Six spin-polarized electrons on Haldane's sphere at 2l = 9 with gate-screened repulsion in the n = 1 level

N = 6 spin-polarized electrons share the 10 orbitals of one Landau level on a sphere, a finite shell with l = 9/2. That is the value 2l = 2 N − 3 of the Moore–Read ν = 1/2 state. With n_m the number of pairs of angular momentum 2l − m (m odd), and Haldane's pseudopotentials V_m as coefficients,
H = 0.3422 n₁ + 0.2569 n₃ + 0.1639 n₅ + 0.1321 n₇ + 0.1216 n₉.
These are the rounded values for 1/r − 1/√(r² + 16) (in units of e²/εℓ) in the n = 1 Landau level, with r the chord in magnetic lengths ℓ and radius √(7/2). There is no neutralizing background. Bound the ground-state energy E.

Bounds are rounded outwards (lower ones down, upper ones up), and the certificate's constant down. Gaps come from the printed numbers.

The 5 numbers n_m ≥ 0 sum to 15. Spread evenly over the pair states they give 3.8048, the mean energy of all 210 states. The occupations 0011111100 of the L_z orbitals give E ≤ 3.6321. An unrestricted determinant (70 ms) gives E ≤ 3.6321. The best vector in 18 occupation states (10 ms) gives E ≤ 3.5571. Gaps to the best upper bound are given as shares of the 0.2477 gained below that mean.

Minimizing ⟨H⟩ over mean n_m, under conditions that every state obeys, bounds E from below. The rank-k density multipole has the square G_k = 6 + 2 Σ R_k(m) n_m ≥ 0, where the 6j symbol in R_k(m) = 10(−1)^m{9/2 9/2 9−m; 9/2 9/2 k} makes it a polynomial in x = (9 − m)(10 − m)/49.5 − 1: R₁ = x, R₂ = (99 x² + 2 x − 33)/64. The four holes form h_m = n_m − (1/5) w_m ≥ 0 pairs in a channel of w_m states, so n₁ ≥ 17/5, n₃ ≥ 13/5, n₅ ≥ 9/5 and so on.
With G₁ alone, the minimum 3.4665 has n₁ = 147/26 and n₅ = 243/26, where R₁ ≈ 0.455, −0.596 and G₁ = 0. Dually, with rounded multipliers, every V_m ≥ 0.2650 + 0.1697 R₁, and Σ R_k n_m ≥ −3, so E ≥ 15·0.2650 − 3·0.1697 ≥ 3.4659.
With G₁, …, G₄ alone, the minimum 3.5281 has n₁ ≈ 6.51, n₃ ≈ 0.0621, n₅ ≈ 6.12 and n₉ ≈ 2.30, where R₄ ≈ −0.434, 0.382, −0.408, 1.000 and G₁ = G₃ = G₄ = 0. Dually, again with rounded multipliers, every V_m ≥ 0.2743 + 0.1721 R₁ + 0.0022 R₃ + 0.0215 R₄, so E ≥ 15·0.2743 − 3·0.1958 ≥ 3.5271.
With G₁, …, G₅ alone, the minimum 3.5311 has n₁ ≈ 5.74, n₃ ≈ 1.27, n₅ ≈ 6.39 and n₉ ≈ 1.61, where R₅ ≈ −0.238, −0.121, 0.020, −1.000 and G₁ = G₄ = G₅ = 0.
With G₁, …, G₈ alone, the minimum 3.5369 has n₁ ≈ 6.41, n₃ ≈ 0.446, n₅ = 5.4, n₇ = 33/35 and n₉ = 1.8, where R₇ ≈ −0.021, −0.288, −0.258, 0.485, −1.000 and G₁ = G₃ = G₄ = G₇ = 0.
Each row gives the bound, and the multipole that its minimum violates most, both from unrounded n_m.
conditions | E ≥ | gap | worst multipole | time
G_k, k ≤ 1 | 3.4665 | 37% | G₄ = −6.5 | <1 ms
G_k, k ≤ 2 | 3.4665 | 37% | G₄ = −6.5 | <1 ms
G_k, k ≤ 3 | 3.4665 | 37% | G₄ = −6.5 | <1 ms
G_k, k ≤ 4 | 3.5281 | 12% | G₇ = −2.1 | <1 ms
G_k, k ≤ 5 | 3.5311 | 10% | G₇ = −1.5 | <1 ms
G_k, k ≤ 6 | 3.5311 | 10% | G₇ = −1.5 | <1 ms
G_k, k ≤ 8 | 3.5369 | 8.2% | all ≥ 0 | <1 ms
all G_k, holes | 3.5428 | 5.8% | all ≥ 0 | 1 ms
Onsager's choice, subtracting the potential's own multipole expansion, gives 2.9664 (gap 238%).

A rounded certificate for the full linear program subtracts
0.0851 G₁ + 0.0094 G₄ + 0.0025 h₃ + 0.0084 h₇
from H, leaving the constant −0.552100 and pair energies ≥ 0.272984. So E ≥ 15·0.272984 − 0.552100 ≥ 3.5426. The best trial state's excess of 0.0145 over that sits, by unrounded values, in G₄ (91%) and h₃ (7%), with the other 2% in smaller terms. The unrounded certificate, which isn't printed, proves the stronger 3.5428.

For cubic O, O†O + OO† has no three-body part, so it constrains the n_m too. Its positivity for O = a†a†a† (T1: 9 blocks up to 2×2, 20 ms) gives 3.5433 (gap 5.6%). Adding O = a†a†a (T2: 13 blocks up to 5×5, 40 ms) gives 3.5555 (gap 0.65%). In all, 3.5555 ≤ E ≤ 3.5571, with the lower bound from the run with T2, whose own certificate isn't printed.

The mean n_m at each optimum, and the structure factor from all the unrounded n_m (uncertified):
m | x | spread evenly | linear program | + T1, T2 | best trial
1 | 0.45 | 5.67 | 5.03 | 4.88 | 4.97
3 | −0.15 | 4.33 | 2.60 | 3.10 | 3.00
5 | −0.60 | 3.00 | 5.82 | 5.32 | 5.21
7 | −0.88 | 1.67 | 1.00 | 1.00 | 1.01
9 | −1.00 | 0.33 | 0.55 | 0.70 | 0.82
G_k/6 for k = 1, …, 9, linear program: 0, 0.70, 0.83, 0, 0.45, 1.25, 0.19, 0.20, 0.38.
+ T1, T2: 0.00, 0.68, 0.76, 0.20, 0.39, 1.17, 0.14, 0.31, 0.35.
Best trial: 0.00, 0.73, 0.69, 0.23, 0.34, 1.20, 0.12, 0.37, 0.32.

Adding ⟨H⟩ ≤ 3.5571 and extremizing each quantity proves that every ground state has 4.71 ≤ ⟨n₁⟩ ≤ 5.12, 2.79 ≤ ⟨n₃⟩ ≤ 3.38, 6.46 ≤ ⟨G₆⟩ ≤ 7.54 and G₁ ≤ 0.0187. As L(L + 1) = 24.75 G₁, its angular momentum is L = 0, out of a possible 12.